29 + 2 unequal charges on the sphere S³ with the long-range repulsion −r

31 classical particles lie on the unit sphere in ℝ⁴: 29 of kind A with charge q = 1 and 2 of kind B with charge q = 4. A pair at chord distance r has the energy qq′ times −r. Enclose the lowest total energy E₀.

Bounds are rounded outwards (lower ones down, upper ones up). Unless stated otherwise, gaps come from the printed bounds, and shares of the gap are rounded so that they add up.

With t = x·y = 1 − r²/2, two unit charges have f(t) = −(2 − 2t)^(1/2). The zonal polynomials of S³ are P₁ = t, P₂ = (4t² − 1)/3, P₃ = 2t³ − t, P₄ = (16t⁴ − 12t² + 1)/5, … By the addition theorem, Σ_ij z_i z_j P_k(t_ij) ≥ 0 for any weights z.

First take z = q. Then any h = Σ c_k P_k ≤ f with c₁, c₂, … ≥ 0 gives E₀ ≥ [1369c₀ − 61h(1)]/2, as Σq = 37 and Σq² = 61. That is the Delsarte–Yudin problem for M = 1369/61 ≈ 22.443 equal particles. If their low multipoles vanished, a particle's partners would have Σ t^j = M⟨t^j⟩ − 1, with the uniform average ⟨t^j⟩, that is −1, 4.6107, −1, 1.8053, −1, 0.7533, … The best h of degree m touches f at the nodes t of their Gauss or Radau rule, with weights w, and proves 30.5 Σ w f. The table uses the unrounded t and w.
m | t (w) | f(t) | lower bound
1 | −0.047 (21.44) | −1.447 | −946.3
2 | −1 (4.07), 0.177 (17.37) | −2.000, −1.283 | −928.20
3 | −0.549 (9.81), 0.377 (11.63) | −1.760, −1.116 | −922.67
4 | −1 (1.23), −0.381 (10.52), 0.437 (9.69) | −2.000, −1.662, −1.061 | −921.90
5 | −0.856 (2.49), −0.306 (9.81), 0.452 (9.15) | −1.927, −1.616, −1.047 | −921.81

A single h touches f at the same t for all pairs, whatever their charges. Instead give pairs of the kinds a and b their own h_ab = c_ab + Σ G_k[a, b] P_k ≤ f. If the matrices G_k are positive semidefinite, each multipole term T_k = ½ Σ_ij q_i q_j G_k[a_i, a_j] P_k(t_ij) is nonnegative, and E is a constant plus Σ_pairs qq′(f − h_ab) + Σ T_k. A certificate of degree 4, checked in interval arithmetic, is
h_AA = −1.362671 + 0.76354 P₁ + 0.16958 P₂ + 0.06206 P₃ + 0.01869 P₄
h_AB = −1.368157 + 0.74408 P₁ + 0.14144 P₂ + 0.03433 P₃ + 0.00318 P₄
h_BB = −1.375013 + 0.72512 P₁ + 0.11797 P₂ + 0.019 P₃ + 0.00055 P₄
The G_k pass an exact positivity test, with determinants 3.1×10⁻⁶, 7.9×10⁻⁸, 5.9×10⁻⁷, 1.7×10⁻⁷. The constant is qq′c_ab for each pair, less ½q² Σ_k G_k[a, a] for each particle:
E₀ ≥ 406 × (−1.362671) + 232 × (−1.368157) + 16 × (−1.375013) − 14.5 × 1.01387 − 16 × 0.86264 = −921.160413.

Semidefinite programs give the best certificates. The middle columns are the dual optimum's nearest shell with at least 0.05 partners, as t (partners), and are uncertified.
degree | A around A | A around B | B around B | lower bound | seconds
1 | −0.007 (28) | −0.104 (29) | −0.21 (1) | −946.0 | 0.04
2 | 0.236 (22.61) | 0.079 (23.62) | −0.095 (1) | −927.83 | 0.08
4 | 0.545 (11.62) | 0.203 (17.73) | −0.026 (1) | −921.158 | 0.1
5 | 0.598 (9.25) | 0.253 (15.22) | 0.009 (1) | −920.727 | 0.2
7 | 0.617 (8.4) | 0.259 (14.52) | 0.046 (1) | −920.6455 | 0.2
12 | 0.619 (8.31) | 0.258 (14.54) | 0.047 (1) | −920.6429 | 0.3
20 | 0.619 (8.3) | 0.258 (14.54) | 0.048 (1) | −920.6428 | 0.6

The best of 800 numerical descents has its nearest pairs in these ranges (up to four in a row).
pairs | t (partners) | energy of all such pairs
A around A | 0.75 to 0.25 (9.31), 0.19 to −1 (18.69) | −554.70009
A around B | 0.34 to 0.25 (12.5), 0.16 to 0.13 (2), −0.22 (0.5), −0.32 to −0.4 (5) | −343.20283
B around B | −0.005 (1) | −22.67887
So −920.6428 ≤ E₀ ≤ −920.5817. Relative to the correlation energy (the 32.37 saved over random positions), the gap is 3.8% with a single h of degree 5, and with matrices 79% at degree 1, 22% at 2, 1.8% at 4, 0.45% at 5, 0.20% at 7, 0.19% at 12 and 0.19% at 20.

From unrounded values, the last gap comes from f − h on AA pairs (50%), T₆ (15%), f − h on AB pairs (13%), T₄ (7%) and other terms, each no larger (15% in all). In the degree-20 certificate, the top eigenvectors of G₁, G₂, …, times the charges, weight a B 3.88, 3.18, 1.81, 0.09 times as much as an A, against the charge ratio 4.